The first electron miniband of a nonpolar ZnO/MgZnO superlattice with five layers in 6.2 nm

At zero in-plane momentum, an electron's envelope u(z) has H = −(d/dz) p (d/dz) + V, with p = (38.1/m) meV nm² for a relative mass m. These model layers repeat without end:

layer | material | d (nm) | V (meV) | m
1 | Mg0.3Zn0.7O | 1.5 | 420 | 0.3
2 | ZnO | 1.2 | 0 | 0.24
3 | Mg0.3Zn0.7O | 0.8 | 420 | 0.3
4 | ZnO | 1.5 | 0 | 0.24
5 | Mg0.1Zn0.9O | 1.2 | 140 | 0.26

Enclose miniband 1 for all Bloch vectors, in meV.

All bounds are rounded outwards (lower ones down, upper ones up). Widths, gaps and percentages come from the printed bounds.

A free (Neumann) cut lets u jump, so it can only lower the levels. A hard (Dirichlet) one forces u = 0, and can only raise them. Neither leaves any dependence on the Bloch vector. Cutting all five interfaces leaves boxes with levels V + p(jπ/d)², from j = 0 if free and j = 1 if hard. Here p ≈ 127.0, 158.75, 127.0, 158.75, 146.5 and pπ²/d² ≈ 557.1, 1088, 1958, 696.4, 1004. Rounded outwards, the free levels start 0, 0 and the hard ones 697, 978.

Cutting through the middles of layers 1 and 3 leaves two wells.

between layers | lowest free levels ≥ | lowest hard levels ≤
1 and 3 | 166.4 | 315.7
3 and 1 | 112.4, 348.1 | 163.9, 507.1

Sorted, these put miniband 1 in [112.4, 163.9] and miniband 2 above 166.4, which proves a gap between them.

Each level is certified by a count. A layer's solution with end values u and w gives ⟨H − E⟩ = a(u² + w²) − 2buw, where q = √(|E − V|/p), a = pq cot qd and b = pq/sin qd (hyperbolic if E < V). Adding these forms gives an exact Schur complement, a cyclic matrix in which neighbouring interfaces couple by −b (the last by +b if u is antiperiodic). So the levels below E number Σ ⌊qd/π⌋, over layers with E > V, plus that matrix's negative pivots (Wittrick–Williams).

By Floquet theory the bottom of miniband 1 is the first periodic level. At E = 124.9, with p and q unrounded in the later columns:

layer | E − V | q | qd | a | b
1 | −295.1 | 1.5243 | 2.287 | 197.632 | 39.756
2 | 124.9 | 0.8870 | 1.064 | 78.099 | 161.020
3 | −295.1 | 1.5243 | 1.219 | 230.604 | 125.301
4 | 124.9 | 0.8870 | 1.331 | 34.503 | 144.977
5 | −15.1 | 0.3210 | 0.385 | 128.096 | 119.147

From the interface before layer 1, the diagonal is 325.728, 275.731, 308.703, 265.107, 162.599 and the corner entry −119.147. These rounded entries have pivots 326, 271, 213, 191, 0.23, of the same signs as the exact ones, so the count is 0 + 0 = 0 and the bottom is above 124.9.

The top of miniband 1 is the first antiperiodic level. At E = 130.9:

layer | E − V | q | qd | a | b
1 | −289.1 | 1.5088 | 2.263 | 195.806 | 40.300
2 | 130.9 | 0.9081 | 1.090 | 75.255 | 162.615
3 | −289.1 | 1.5088 | 1.207 | 229.263 | 125.879
4 | 130.9 | 0.9081 | 1.362 | 30.531 | 147.352
5 | −9.1 | 0.2492 | 0.299 | 125.734 | 120.314

From the interface before layer 1, the diagonal is 321.540, 271.061, 304.518, 259.794, 156.265 and the corner entry 120.314. These rounded entries have pivots 322, 266, 205, 183, −0.012, of the same signs as the exact ones, so the count is 0 + 1 = 1 and the top is below 130.9.

Bisecting on the same count gives the levels for each choice of cut:

cut at | bottom ≥ | top ≤ | excess over the last row's width | time
every interface | 0 | 697 | 1.2×10⁴% | –
every barrier | 112.4 | 163.9 | 768% | 0.2 s
middle of layer 1 only | 124.91 | 131.10 | 4.4% | 56 ms on average
middle of layer 2 only | 120.3 | 137.3 | 187% | –
middle of layer 3 only | 113.8 | 159.6 | 672% | –
middle of layer 4 only | 108 | 218 | 1755% | –
middle of layer 5 only | 95.8 | 169.5 | 1143% | –
no cut | 124.97 | 130.90 | – | 33 ms

The free cut in layer 3 loses about 11 at the bottom. Adding γu² just after it and subtracting γu² just before it changes nothing in the uncut crystal, but makes the bound 120.93 at γ = 39, 124.97 at γ = 78 and 45.01 at γ = 160 meV nm. These γ are chosen from the uncut crystal's edge state, as about half, once and twice its p(du/dz)/u ≈ 78.0 there.

With no cut, the bottom is also at most 124.98 and the top at least 130.89, so the width lies in [5.91, 5.93]. Miniband 2 starts in [220.98, 220.99], so the gap above lies in [90.08, 90.10].